Weighted clusters for the mixed-field Ising antiferromagnet on the pyrochlore lattice, g = 1.5, h = 1.2

Spins 1/2 with Pauli matrices X, Y, Z sit on the infinite pyrochlore lattice (corner-sharing tetrahedra). Its 3D cell has four sites (A1 to A4), and A2(0,0,−1) is A2 shifted by (0,0,−1) cells. Each cell's twelve bonds are equivalent, with J = 1: A1–A2, A1–A2(0,0,−1), A1–A3, A1–A3(1,0,0), A1–A4, A1–A4(0,1,0), A2–A3, A2–A3(1,0,1), A2–A4, A2–A4(0,1,1), A3–A4, A3–A4(−1,1,0).
H = Σ J ZᵢZⱼ − h Σ Xᵢ − g Σ Zᵢ counts each bond once, with g = 1.5 and h = 1.2. Bound the ground-state energy per site, e.

Bounds are rounded outwards (lower ones down, upper ones up). Unless stated otherwise, gaps and percentages come from the printed numbers.

Let z be the mean of ⟨ZZ⟩ over the bonds, x that of ⟨X⟩ over the sites and m that of ⟨Z⟩ over the sites. Then e = 3z − 1.2 x − 1.5 m. A site's X term anticommutes with its half of its bonds plus its Z term, of norm 4.5. Their squares add, so e ≥ −√(1.2² + 4.5²) ≥ −4.6573.

Any state bounds e from above. These repeat a unit along the given cell vectors, perhaps with commuting or disjoint gates on top, so that interval arithmetic can evaluate them on the infinite lattice.
optimized unit | repeated by | e ≤
four unentangled spins | (1,0,0) (0,1,0) (0,0,1) | −1.4648
four spins with 12 commuting gates exp(−iθSᶻSᶻ), one a bond, in local axes | (1,0,0) (0,1,0) (0,0,1) | −1.6393
one 16-site cluster | (1,1,1) (1,−1,1) (1,−1,−1) | −1.5886
one 16-site cluster joined by four 4-site gates | (1,1,1) (1,−1,1) (1,−1,−1) | −1.6650

For Anderson's cluster bound, spread one cell's total couplings, 12 for z, −4.8 for x and −6 for m, over the matching terms in a cluster, to make an operator W. Averaged over its symmetry copies, ⟨W⟩ = 4e in the ground state, so e ≥ λ/4 for its lowest eigenvalue λ. The weights can be tuned, and other terms added with weights that cancel over equivalent places, since neither changes that average. These are six of 41 clusters tried with tuned weights, each the best trade-off of bound and simplicity in its size range, except II, picked as a weaker contrast:
I, A1 with four of its six neighbours: A1, A2(0,0,−1), A3(1,0,0), A4(0,1,0), A2
II, a hexagon: A1, A2, A3(1,0,1), A1(1,0,1), A2(1,0,0), A3(1,0,0)
III, A1 with its six neighbours: A1, A2, A3, A4, A2(0,0,−1), A3(1,0,0), A4(0,1,0)
IV, A1 with its six neighbours and two further sites: A1, A2(0,0,−1), A3(1,0,0), A4(0,1,0), A2, A3, A4, A3(0,0,−1), A4(0,0,−1)
V, a bond with its eight neighbours: A1, A2, A3, A4, A1(0,0,1), A2(0,0,−1), A3(1,0,0), A4(0,1,0), A3(1,0,1), A4(0,1,1)
VI, A1 with its six neighbours and six further sites: A1, A2(0,0,−1), A3(1,0,0), A4(0,1,0), A2, A3, A4, A1(0,0,−1), A3(0,0,−1), A4(0,0,−1), A1(0,0,1), A3(1,0,1), A4(0,1,1)

The table has certified lower bounds on e, with the number of free weights in brackets. The gap is from a row's best bound to the best trial state's energy, relative to that energy's magnitude, 1.6650.
cluster | sites | bonds | equal weights | tuned weights | added pair terms | added three-site terms | gap | seconds
I | 5 | 7 | −2.0727 | −1.7861 (10) | −1.7307 (28) | −1.7284 (64) | 3.8% | 0.1
II | 6 | 6 | −3.1298 | none free | none free | none free | 88% | <0.1
III | 7 | 12 | −1.8967 | −1.7343 (3) | −1.7047 (7) | −1.7039 (17) | 2.3% | 0.2
IV | 9 | 15 | −1.9633 | −1.7292 (19) | −1.7040 (87) | not run | 2.3% | 10
V | 10 | 18 | −1.8906 | −1.7163 (12) | −1.6930 (51) | −1.6908 (257) | 1.5% | 48
VI | 13 | 24 | −1.8919 | −1.7108 (15) | −1.6911 (84)* | not run | 1.6% | 66
A * marks a search that stopped early. On V, tuned weights close 77% of the gap from −1.8906, added pair terms 10% and added three-site terms 0.98%. The 5 sites of I beat the 6 of II by 1.4014.

Number the sites of V from 1 to 10. Each row's terms share its weight evenly.
for | terms | equal weight | mean in a ground state of that W | tuned weight
z | 1–2 | 2/3 | 0.453 | 1.5
z | 1–3, 1–4, 2–3, 2–4 | 8/3 | −0.652 | 4.5
z | 1–6, 2–5 | 4/3 | −0.416 | 1.2
z | 1–7, 1–8, 2–9, 2–10 | 8/3 | −0.416 | 2.5
z | 3–4 | 2/3 | 0.659 | 0.8
z | 5–9, 5–10, 6–7, 6–8 | 8/3 | 0.056 | 1
z | 7–8, 9–10 | 4/3 | 0.056 | 0.5
x | 1, 2 | −0.96 | 0.588 | −4
x | 3, 4 | −0.96 | 0.513 | −0.6
x | 5, 6 | −0.96 | 0.794 | −0.1
x | 7, 8, 9, 10 | −1.92 | 0.794 | −0.1
m | 1, 2 | −1.2 | −0.704 | −3.1
m | 3, 4 | −1.2 | 0.819 | −1.4
m | 5, 6 | −1.2 | 0.458 | −0.5
m | 7, 8, 9, 10 | −2.4 | 0.458 | −1
Equal weights let z be −0.652 on 1–3 but 0.659 on the equivalent 3–4. Tuning gives these two terms the weights 1.1 and 0.80, and both means become −0.159 in a mixture of the tuned W's lowest states. With these rounded weights, interval Cholesky factorization proves W ≥ −6.8670, so e ≥ −1.7168. The table's −1.7163 comes from a separate certificate, with the weights tuned to seven decimals.

That optimum still tells apart operators that the lattice makes equivalent. Added terms equalize the sets (a), (b) and (c) in turn, each the best of up to four tried, using nine of the 39 further free weights.
set | added terms | mean just before its turn | weight
(a) | Y₁Y₂ | 0.214 | −0.513
(a) | Y₁Y₃, Y₁Y₄, Y₂Y₃, Y₂Y₄ | 0.227 | 0.401
(a) | Y₁Y₆, Y₂Y₅ | 0.202 | −0.14
(a) | Y₁Y₇, Y₁Y₈, Y₂Y₉, Y₂Y₁₀ | 0.202 | −0.307
(a) | Y₃Y₄ | 0.382 | 0.034
(a) | Y₅Y₉, Y₅Y₁₀, Y₆Y₇, Y₆Y₈ | 0.384 | 0.35
(a) | Y₇Y₈, Y₉Y₁₀ | 0.384 | 0.175
(b) | Z₁Z₉, Z₁Z₁₀, Z₂Z₇, Z₂Z₈ | 0.065 | −0.478
(b) | Z₃Z₅, Z₄Z₅, Z₃Z₆, Z₄Z₆ | 0.103 | 0.237
(b) | Z₃Z₈, Z₃Z₁₀, Z₄Z₇, Z₄Z₉ | 0.103 | 0.241
(c) | Z₁Z₅, Z₂Z₆ | 0.096 | −0.241
(c) | Z₃Z₇, Z₃Z₉, Z₄Z₈, Z₄Z₁₀ | 0.184 | 0.241
The 15 earlier weights are now 0.9, 4.063, 1.331, 2.671, 0.57, 1.643, 0.822, −3.842, −0.199, −0.255, −0.504, −2.737, −1.248, −0.67, −1.345. With this rounding, W ≥ −6.7888, so e ≥ −1.6972, a gain of 0.0196. With unrounded weights, the three steps bring 78%, 6% and 15% of the gain (99% in all, owing to rounding). The table's −1.6930 comes from a separate certificate, with all 51 free weights tuned to seven decimals.

The best lower bound is the table's entry for V with added three-site terms, whose certificate isn't printed. So −1.6908 ≤ e ≤ −1.6650, which is 0.2002 to 0.2260 below the unentangled state's −1.4648. Diagonalizing 16 sites with periods (1,1,1) (1,−1,1) (1,−1,−1) gives an uncertified −1.6897.
uncertified mean | optimum of cluster V | best trial state | difference × coefficient in e
z | −0.1482 | −0.1302 | 0.0540
x | 0.8206 | 0.8401 | −0.0234
m | 0.1742 | 0.1775 | −0.0050
The last column adds up to 0.0256, which differs from cluster V's gap of 0.0258 as its optimum's means are only approximate.

Retuning cluster V, without added terms, at other values of g gives these bounds, beside its uncertified means:
g | e ≥ | z | x | m
0 | −1.5883 | −0.21 | 0.81 | 0.00
0.5 | −1.6029 | −0.20 | 0.81 | 0.06
1 | −1.6454 | −0.18 | 0.82 | 0.11
2 | −1.8176 | −0.13 | 0.81 | 0.23
2.5 | −1.9499 | −0.09 | 0.80 | 0.30
3.5 | −2.3034 | 0.01 | 0.75 | 0.41
Used as a trial state at another g, the original ground state has energy e + (−m)(g − 1.5), which can't be below that row's bound. Since e ≤ −1.6650, g = 2.5 gives m ≤ (−1.9499 + 1.6650)/(−1) ≤ 0.285 and g = 0.5 gives m ≥ (−1.6029 + 1.6650)/1 ≥ 0.062.